Building the Kantorovich potential of three electrons on 10 sites of a triangular lattice

A finite lattice model has three electrons, at most one per site. Along two unit vectors at 60°, the sites are A (2,0), B (3,0), C (2,1), D (3,1), E (4,1), F (5,1), G (2,2), H (3,2), J (1,3), K (0,4):

  A B
   C D E F
    G H
   J
  K

The softened Coulomb pair energy 180/(r + 1) is rounded to w = 90, 66, 60, 49, 45, 40, 39, 34 at squared distances r² = 1, 3, 4, 7, 9, 12, 13, 19. The mean occupations are ρ = A 0.1, B 0.3, C 0.4, D 0.6, E 0.3, F 0.1, G 0.5, H 0.4, J 0.2, K 0.1. A plan is a mixture of configurations (lists of occupied sites) with these means, and V is the least mean repulsion of any plan. No quantum state with these occupations has less.

The pair energies are
   B  C  D  E  F  G  H  J  K
A 90 90 66 49 39 60 49 49 40
B    90 90 66 49 66 60 49 39
C       90 60 45 90 66 66 49
D          90 60 90 90 60 45
E             90 66 90 49 39
F                49 66 40 34
G                   90 90 60
H                      66 49
J                         90

Given any potential u on the sites, call a configuration's repulsion minus its sum of u its net energy. If c is the lowest of the 120 net energies, averaging gives V ≥ c + Σ u_i ρ_i. Start from the potential of ρ less the one unit of charge nearest the site (its own first), rounded: u = A 108, B 131, C 148, D 164, E 131, F 97, G 156, H 146, J 114, K 87. The lowest are AEG, BEG, BFG, with c = 175 − 108 − 131 − 156 = −220, so V ≥ −220 + 424.6 = 204.6.

If every lowest configuration has at most k electrons in a set S, but ρ(S) > k, raising u on S by δ gains δ(ρ(S) − k), until a fuller configuration ties. Each step scans many sets for an S with a large gain. It lists the configurations that are lowest, then one that ties with them soonest and its present net energy.
1. S = DHJ has ρ = 1.2 but gets none from AEG, BEG, BFG. BHJ has 2 there, at 175 − 131 − 146 − 114 = −216, so δ = 4/2 = 2. Now u = (108, 131, 148, 166, 131, 97, 156, 148, 116, 87), c = −220, V ≥ 207.
2. S = ABCD has ρ = 1.4 but gets 1 from AEG, BEG, BFG, BHJ, CEJ, DFG. ADH has 2 there, at 205 − 108 − 166 − 148 = −217, so δ = 3. Now u = (111, 134, 151, 169, 131, 97, 156, 148, 116, 87), c = −223, V ≥ 208.2.
3. S = CGH has ρ = 1.3 but gets 1 from ADH, AEG, BEG, BFG, BHJ, CDK, CEJ, DFG. BGH has 2 there, at 216 − 134 − 156 − 148 = −222, so δ = 1. Now u = (111, 134, 152, 169, 131, 97, 157, 149, 116, 87), c = −224, V ≥ 208.5.
4. S = ABCDGJ has ρ = 2.1 but gets at most 2 from ADH, AEG, BEG, BFG, BGH, BHJ, CDH, CDK, CEG, CEJ, CHK, DFG. ADG has 3 there, at 216 − 111 − 169 − 157 = −221, so δ = 3. Now u = (114, 137, 155, 172, 131, 97, 160, 149, 119, 87), c = −230, V ≥ 208.8.
5. S = DEGHJK has ρ = 2.1 but gets at most 2 from ADG, ADH, ADJ, AEG, BEG, BFG, BGH, BHJ, CDH, CDJ, CDK, CEG, CEJ, DFG. DGK has 3 there, at 195 − 172 − 160 − 87 = −224, so δ = 6. Now u = (114, 137, 155, 178, 137, 97, 166, 155, 125, 93), c = −242, V ≥ 209.4.

The lowest configurations can now be mixed into ρ, and such a plan attains the bound:
probability | configuration | repulsion | sum of u
0.3 | CDH | 90 + 66 + 90 = 246 | 488
0.2 | BEG | 66 + 66 + 66 = 198 | 440
0.1 | ADJ | 66 + 49 + 60 = 175 | 417
0.1 | BGH | 66 + 60 + 90 = 216 | 458
0.1 | CEJ | 60 + 66 + 49 = 175 | 417
0.1 | DFG | 60 + 90 + 49 = 199 | 441
0.1 | DGK | 90 + 45 + 60 = 195 | 437
Hence V = 0.3·246 + 0.2·198 + 0.1·175 + 0.1·216 + 0.1·175 + 0.1·199 + 0.1·195 = 209.4, which is 82.16 below the mean field, Σ_{i<j} w_ij ρ_i ρ_j = 291.56. Relative to that 82.16, the gap was 5.8% initially, 2.9% after step 1, 1.1% after step 3 and 0.73% after step 4.

A state with this density exceeds V by its mean net energy above c. The next configurations are BDJ (1 above), DEJ (1 above), DFJ (2 above), CHK (3 above), BHK (5 above) and CEK (5 above), which ties with one other. So any state with this density, quantum or classical, whose repulsion is at most 209.5 has at least 90% of its probability on the 16 lowest ones.